CO₄³⁷⁺ as a centred tetrahedron: a lower bound from the local energy of a combination of Slater functions

An electron moves around these fixed nuclei, with positions (x, y, z) in bohr:
  1: charge 6 at (0, 0, 0)
  2: charge 8 at (0.163, 0, 0.115)
  3: charge 8 at (0, 0.163, −0.115)
  4: charge 8 at (0, −0.163, −0.115)
  5: charge 8 at (−0.163, 0, 0.115)
E is the ground-state energy. In atomic units, without the constant repulsion between the nuclei, H = −∇²/2 + V, where V is the sum over the nuclei of −(charge)/(distance from the nucleus). Write Δ for ∇².
A variational calculation with many Gaussians gives E ≈ −168.3 (computed). The task is to prove a lower bound without a basis set.

Terms that are alike share a coefficient, and are written as sums:
  Σ is over all the nuclei
  Σ_A is over nucleus 1
  Σ_B is over nuclei 2, 3, 4 and 5
  Σ_K is over the pairs (1, 2), (1, 3), (1, 4) and (1, 5), 0.20 apart
Inside a sum, a is the electron's distance from the first nucleus and b from the second. So |∇a| = 1 and Δa = 2/a, and c = ∇a·∇b is the cosine of the angle between the directions to the two nuclei. Also r² = x² + y² + z².

For a positive function P, which may have cusps but no kink across a surface, the local energy of φ = P is
  W = Hφ/φ = V − ΔP/(2P).
For any state ψ, integration by parts gives ⟨ψ|H − W|ψ⟩ = ∫|∇ψ − ψ∇φ/φ|²/2 ≥ 0, so E ≥ inf W (Barta's inequality). If P is a linear combination of fixed functions, W ≥ a given bound is one linear constraint on the coefficients for each point, so the best bound comes from linear programs, and needs no integrals. Only a few constraints are active. Adding a multiple of f to P changes W at the rate ((V − W)f − Δf/2)/P. The sum of these rates, weighted by the active constraints' Lagrange multipliers, is the rate at which the best bound starts to change, so it gives the coefficient's sign. The exception is an f that outgrows P far away, as a negative coefficient would then make P negative. Limits are for ε → 0⁺. Where W diverges, the constraint is that its leading coefficient is not negative, and the rates are those of that coefficient. The rates use the printed coefficients. Multipliers and optimized values are only computed. The multipliers add up to 1, apart from those where W diverges, and negligible ones are left out. “Proved” means that P > 0 and W ≥ the bound were verified for all configurations by interval arithmetic on boxes, with 1/r as a coordinate far away, and with each pole bounded through its coefficient. Proved bounds are rounded down, and the gaps and their percentages come from the bounds and E as printed.

Far away, W tends to −k²/2 if P falls off as exp(−kr), so the bound can only approach E if k ≤ √(−2E) ≈ 18.3. Start with equal orbitals on all the nuclei, P = Σ(exp(−17a)). At a nucleus, W has a pole with coefficient 17/P minus the charge. For one nucleus of each kind:
  nucleus 1: P ≈ 1.135, coefficient 8.978
  nucleus 2: P ≈ 1.045, coefficient 8.268
No pole is negative, and E ≥ −230 is proved, which leaves a gap of 62 to the computed E. W is lowest at (0.09, 0.09, 0), 0.13 from nucleus 1, which is constraint (1).

Each new term comes from a scan of simple ones, with exponents and constants sized from the variational calculation. Every candidate in turn is added, with all the coefficients roughly optimized, and is set aside if that fails or makes them very large. One of the rest is picked by how close its bound comes to the computed E, with a penalty for a long formula. The other candidates shown are sampled afterwards, favouring those that gain, but leaving out any that beat it or nearly tie. Pairs of the candidates shown are tried too, though some may be skipped. A pair is kept only if it looks clearly better than those tried that include the term picked and have no tiny coefficient. The search also tries dropping a term that it added earlier. These tries are reported only when they are adopted.

Round 1. About 50 candidates are tried for a term βf, including these:
  f = Σ_K(exp(−17a)/(0.5 + b)), Δf = Σ_K((−34/(a(0.5 + b)) + 289/(0.5 + b) − 2/(b(0.5 + b)²) + 34c/(0.5 + b)² + 2/(0.5 + b)³) exp(−17a)).
  f = exp(−17√(0.05 + r²)), Δf = (289r²/(0.05 + r²) + 17r²/((0.05 + r²)√(0.05 + r²)) − 51/√(0.05 + r²)) exp(−17√(0.05 + r²)).
  f = Σ_A(a exp(−17a)), Δf = Σ_A((2/a − 68 + 289a) exp(−17a)). It outgrows P far away, so β ≥ 0.
  f = Σ_K(a² exp(−17b)), Δf = Σ_K((6 − 34a²/b + 289a² − 68ac) exp(−17b)). It outgrows P far away, so β ≥ 0.
  f = Σ_B(a² exp(−30a)), Δf = Σ_B((6 − 180a + 900a²) exp(−30a)).
  f = Σ_K(b² exp(−17a)), Δf = Σ_K((6 − 34b²/a + 289b² − 68bc) exp(−17a)). It outgrows P far away, so β ≥ 0.
With all the coefficients optimized again:
  f | rate at (1) | best β | bound
  Σ_K(exp(−17a)/(0.5 + b)) | 36 | 0.32 | −227
  exp(−17√(0.05 + r²)) | 4.2 | 38 | −193
  Σ_A(a exp(−17a)) | 5.2 | 10 | −200
  Σ_K(a² exp(−17b)) | −1.4 | no gain (meaning under about 1% of what is left to gain)
  Σ_B(a² exp(−30a)) | 0.013 | no gain
  Σ_K(b² exp(−17a)) | 4.3 | 9.6 | −215
Keep exp(−17√(0.05 + r²)), so that P = Σ(exp(−17a)) + β exp(−17√(0.05 + r²)).
With β = 40, E ≥ −193 is proved, which leaves a gap of 25.
At the optimum, the active constraint is:
  (1) (0.105, 0, 0.074), 0.071 from nucleus 2: multiplier 1

Round 2. About 50 candidates are tried for a term γf, including these:
  f = Σ_K(b exp(−17a)), Δf = Σ_K((2/b − 34b/a + 289b − 34c) exp(−17a)). It outgrows P far away, so γ ≥ 0.
  f = Σ_K(exp(−3.4a − 13.6b)), Δf = Σ_K((−6.8/a − 27.2/b + 11.56(17 + 8c)) exp(−3.4a − 13.6b)).
  f = Σ_K((b − a) exp(−17b)), Δf = Σ_K((−2/a + 2/b − 68 + 34a/b − 289a + 289b + 34c) exp(−17b)).
  f = Σ_K(a exp(−17b)), Δf = Σ_K((2/a − 34a/b + 289a − 34c) exp(−17b)). It outgrows P far away, so γ ≥ 0.
  f = Σ_K((a + b)² exp(−8.5a − 8.5b)), Δf = Σ_K((4(a + b)/a − 17(a + b)²/a + 4(a + b)/b − 17(a + b)²/b + 4(1 + c) − 68(1 + c)(a + b) + 144.5(1 + c)(a + b)²) exp(−8.5a − 8.5b)). It outgrows P far away, so γ ≥ 0.
  f = Σ_K(ab exp(−15a − 15b)), Δf = Σ_K((2a/b + 2b/a − 30a(2 + c) − 30b(2 + c) + 2c + 450ab(1 + c)) exp(−15a − 15b)).
  f = exp(−17√(0.02 + r²)), Δf = (289r²/(0.02 + r²) + 17r²/((0.02 + r²)√(0.02 + r²)) − 51/√(0.02 + r²)) exp(−17√(0.02 + r²)).
With all the coefficients optimized again:
  f | rate at (1) | best γ | bound
  Σ_K(b exp(−17a)) | −7.8 | no gain
  Σ_K(exp(−3.4a − 13.6b)) | 23 | 1.2 | −177.9
  Σ_K((b − a) exp(−17b)) | 7.7 | 2.1 | −175.5
  Σ_K(a exp(−17b)) | −6.7 | no gain
  Σ_K((a + b)² exp(−8.5a − 8.5b)) | −0.93 | no gain
  Σ_K(ab exp(−15a − 15b)) | 0.041 | 170 | −185.4
  exp(−17√(0.02 + r²)) | −0.30 | −9.1 | −190.4
Keep Σ_K((b − a) exp(−17b)), so that P = Σ(exp(−17a)) + β exp(−17√(0.05 + r²)) + γ Σ_K((b − a) exp(−17b)).
With γ = 2.1 and β = 33, E ≥ −175.6 is proved, which leaves a gap of 7.3.
At the optimum, the active constraints are:
  (1) (0.07, 0.14, −0.05), 0.098 from nucleus 3: multiplier 0.75
  (2) (0.25, 0, 0.18), 0.11 from nucleus 2: multiplier 0.25

Round 3. About 50 candidates are tried for a term δf, including these:
  f = Σ_K(b exp(−17a)). It outgrows P far away, so δ ≥ 0.
  f = Σ_K(exp(−17a)/(0.5 + b)).
  f = Σ_A(a³ exp(−17a)), Δf = Σ_A((12a − 136a² + 289a³) exp(−17a)). It outgrows P far away, so δ ≥ 0.
  f = Σ_K(exp(−13.6a − 3.4b)), Δf = Σ_K((−27.2/a − 6.8/b + 11.56(17 + 8c)) exp(−13.6a − 3.4b)).
  f = Σ_K(b² exp(−17a)). It outgrows P far away, so δ ≥ 0.
With all the coefficients optimized again:
  f | rates at (1), (2) | weighted sum | best δ | bound
  Σ_K(b exp(−17a)) | −5.5, −1.5 | −4.5 | no gain
  Σ_K(exp(−17a)/(0.5 + b)) | −44, −14 | −37 | −0.064 | −173.6
  Σ_A(a³ exp(−17a)) | 0.010, 0.039 | 0.017 | 13 | −175.4
  Σ_K(exp(−13.6a − 3.4b)) | −14, −7.5 | −12 | −0.18 | −173.9
  Σ_K(b² exp(−17a)) | −0.86, −0.16 | −0.69 | no gain
Keep Σ_K(exp(−17a)/(0.5 + b)), so that P = Σ(exp(−17a)) + β exp(−17√(0.05 + r²)) + γ Σ_K((b − a) exp(−17b)) + δ Σ_K(exp(−17a)/(0.5 + b)).
With δ = −0.064, γ = 2 and β = 32, E ≥ −173.7 is proved, which leaves a gap of 5.4.
At the optimum, the active constraints are:
  (1) (0.18, 0.1, 0.05), 0.12 from nucleus 2: multiplier 0.71
  (2) (0, 0.27, −0.19), 0.13 from nucleus 3: multiplier 0.21
  (3) (0.034, 0, 0.024), 0.042 from nucleus 1: multiplier 0.08

Round 4. So far k = 17. Try other values in P = Σ(exp(−ka)) + β exp(−k√(0.05 + r²)) + γ Σ_K((b − a) exp(−kb)) + δ Σ_K(exp(−ka)/(0.5 + b)), optimizing the coefficients for each:
  k = 13: −184.5
  k = 14: −180.5
  k = 15: −176.7
  k = 17: −173.6
  k = 18: −181.7
So k stays at 17.

Round 5. About 45 candidates are tried for a term ηf, including these:
  f = Σ_K(exp(−8.5a − 8.5b)/(a + b)), Δf = Σ_K((−17/(a(a + b)) − 17/(b(a + b)) + 144.5(1 + c)/(a + b) − 2/(a(a + b)²) − 2/(b(a + b)²) + 34(1 + c)/(a + b)² + 4(1 + c)/(a + b)³) exp(−8.5a − 8.5b)).
  f = Σ_K((a − b) exp(−17a)), Δf = Σ_K((2/a − 2/b − 68 + 34b/a + 289a − 289b + 34c) exp(−17a)).
  f = Σ_B(a exp(−17a)), Δf = Σ_B((2/a − 68 + 289a) exp(−17a)). It outgrows P far away, so η ≥ 0.
  f = exp(−30√(0.05 + r²)), Δf = (900r²/(0.05 + r²) + 30r²/((0.05 + r²)√(0.05 + r²)) − 90/√(0.05 + r²)) exp(−30√(0.05 + r²)).
With all the coefficients optimized again:
  f | rates at (1), (2), (3) | weighted sum | best η | bound
  Σ_K(exp(−8.5a − 8.5b)/(a + b)) | −48, −39, 190 | −27 | −0.0029 | −173.5
  Σ_K((a − b) exp(−17a)) | 3.0, 0.48, −43 | −1.2 | −0.099 | −173.5
  Σ_B(a exp(−17a)) | 3.0, 13, −2.9 | 4.6 | 0.58 | −171.9
  exp(−30√(0.05 + r²)) | −0.027, −0.011, 0.045 | −0.018 | −12 | −173.4
Keep Σ_B(a exp(−17a)), so that P = Σ(exp(−17a)) + β exp(−17√(0.05 + r²)) + γ Σ_K((b − a) exp(−17b)) + δ Σ_K(exp(−17a)/(0.5 + b)) + η Σ_B(a exp(−17a)).
With η = 0.6, δ = −0.052, γ = 2.25 and β = 31.9, E ≥ −172.1 is proved, which leaves a gap of 3.8.
At the optimum, the active constraints are:
  (1) (0, 0.084, −0.058), 0.097 from nucleus 3: multiplier 0.53
  (2) (0.043, 0, 0.03), 0.052 from nucleus 1: multiplier 0.2
  (3) (0.16, 0.09, 0.04), 0.12 from nucleus 2: multiplier 0.16
  (4) (0.205, 0, 0.145), 0.052 from nucleus 2: multiplier 0.11

Round 6. About 40 candidates are tried for a term ζf, including these:
  f = Σ_K(exp(−8.5a − 8.5b)), Δf = Σ_K((−17/a − 17/b + 144.5(1 + c)) exp(−8.5a − 8.5b)).
  f = Σ_B(a³ exp(−17a)), Δf = Σ_B((12a − 136a² + 289a³) exp(−17a)). It outgrows P far away, so ζ ≥ 0.
  f = Σ_K(ab exp(−8.5a − 8.5b)), Δf = Σ_K((2a/b + 2b/a − 17a(2 + c) − 17b(2 + c) + 2c + 144.5ab(1 + c)) exp(−8.5a − 8.5b)). It outgrows P far away, so ζ ≥ 0.
  f = Σ_A(exp(−60a)), Δf = Σ_A((3600 − 120/a) exp(−60a)).
  f = Σ_B(a² exp(−17a)), Δf = Σ_B((6 − 102a + 289a²) exp(−17a)). It outgrows P far away, so ζ ≥ 0.
  f = Σ_K(a² exp(−17b)). It outgrows P far away, so ζ ≥ 0.
  f = Σ_K((b² − a²) exp(−30b)), Δf = Σ_K((60a²/b − 180b − 900a² + 120ac + 900b²) exp(−30b)).
With all the coefficients optimized again:
  f | rates at (1), (2), (3), (4) | weighted sum | best ζ | bound
  Σ_K(exp(−8.5a − 8.5b)) | 11, 15, −3.1, −10 | 7.2 | 0.12 | −171.7
  Σ_B(a³ exp(−17a)) | −0.054, −0.057, 0.0066, −0.24 | −0.065 | no gain
  Σ_K(ab exp(−8.5a − 8.5b)) | −0.032, −0.61, 0.31, −0.54 | −0.15 | no gain
  Σ_A(exp(−60a)) | −3.2, −29, −0.046, −0.0013 | −7.5 | −0.039 | −171.6
  Σ_B(a² exp(−17a)) | −0.16, −0.30, 0.26, −1.3 | −0.25 | no gain
  Σ_K(a² exp(−17b)) | −1.6, −0.52, −0.78, 14 | 0.46 | 0.29 | −171.9
  Σ_K((b² − a²) exp(−30b)) | 0.73, 0.030, 0.66, −9.0 | −0.49 | −3.7 | −170.7
Keep Σ_K((b² − a²) exp(−30b)), so that P = Σ(exp(−17a)) + β exp(−17√(0.05 + r²)) + γ Σ_K((b − a) exp(−17b)) + δ Σ_K(exp(−17a)/(0.5 + b)) + η Σ_B(a exp(−17a)) + ζ Σ_K((b² − a²) exp(−30b)).
With ζ = −4, η = 1.6, δ = −0.035, γ = 3.04 and β = 32, E ≥ −170.8 is proved, which leaves a gap of 2.5.
At the optimum, the active constraints are:
  (1) (0, 0.056, −0.039), 0.068 from nucleus 1: multiplier 0.51
  (2) (0.064, 0.134, −0.049), 0.096 from nucleus 3: multiplier 0.37
  (3) (0.227, 0, 0.16), 0.078 from nucleus 2: multiplier 0.1
  (4) (0, 0.148, −0.104), 0.019 from nucleus 3: multiplier 0.02

Round 7. About 40 candidates are tried for a term κf, including these:
  f = Σ_K((a² − b²) exp(−30a)), Δf = Σ_K((−180a + 60b²/a + 900a² − 900b² + 120bc) exp(−30a)).
  f = Σ_A(exp(−30a)), Δf = Σ_A((900 − 60/a) exp(−30a)).
  f = Σ_A(exp(−60a)).
  f = Σ_B(a³ exp(−17a)). It outgrows P far away, so κ ≥ 0.
  f = Σ_A(a exp(−30a)), Δf = Σ_A((2/a − 120 + 900a) exp(−30a)).
  f = Σ_K((a − b) exp(−17a)).
With all the coefficients optimized again:
  f | rates at (1), (2), (3), (4) | weighted sum | best κ | bound
  Σ_K((a² − b²) exp(−30a)) | 1.7, 0.71, 0.054, 0.59 | 1.1 | 0.76 | −170.25
  Σ_A(exp(−30a)) | −11, −4.4, −0.34, −3.7 | −7.3 | −0.12 | −170.25
  Σ_A(exp(−60a)) | −15, −0.20, −0.00037, −0.046 | −7.7 | −0.055 | −170.29
  Σ_B(a³ exp(−17a)) | −0.042, −0.047, −0.16, −0.30 | −0.061 | no gain
  Σ_A(a exp(−30a)) | 1.1, −0.34, −0.069, −0.54 | 0.42 | 1.9 | −170.05
  Σ_K((a − b) exp(−17a)) | 1.3, 6.1, 0.92, 11 | 3.2 | 0.24 | −170.35
Keep Σ_A(a exp(−30a)), so that P = Σ(exp(−17a)) + β exp(−17√(0.05 + r²)) + γ Σ_K((b − a) exp(−17b)) + δ Σ_K(exp(−17a)/(0.5 + b)) + η Σ_B(a exp(−17a)) + ζ Σ_K((b² − a²) exp(−30b)) + κ Σ_A(a exp(−30a)).
With κ = 1.9, ζ = −4, η = 1.7, δ = −0.06, γ = 3.07 and β = 31, E ≥ −170.1 is proved, which leaves a gap of 1.8.

In all, P = Σ(exp(−17a)) + 31 exp(−17√(0.05 + r²)) + 3.07 Σ_K((b − a) exp(−17b)) − 0.06 Σ_K(exp(−17a)/(0.5 + b)) + 1.7 Σ_B(a exp(−17a)) − 4 Σ_K((b² − a²) exp(−30b)) + 1.9 Σ_A(a exp(−30a))
gives E ≥ −170.1. The gap is 1.1% of the binding energy, −E.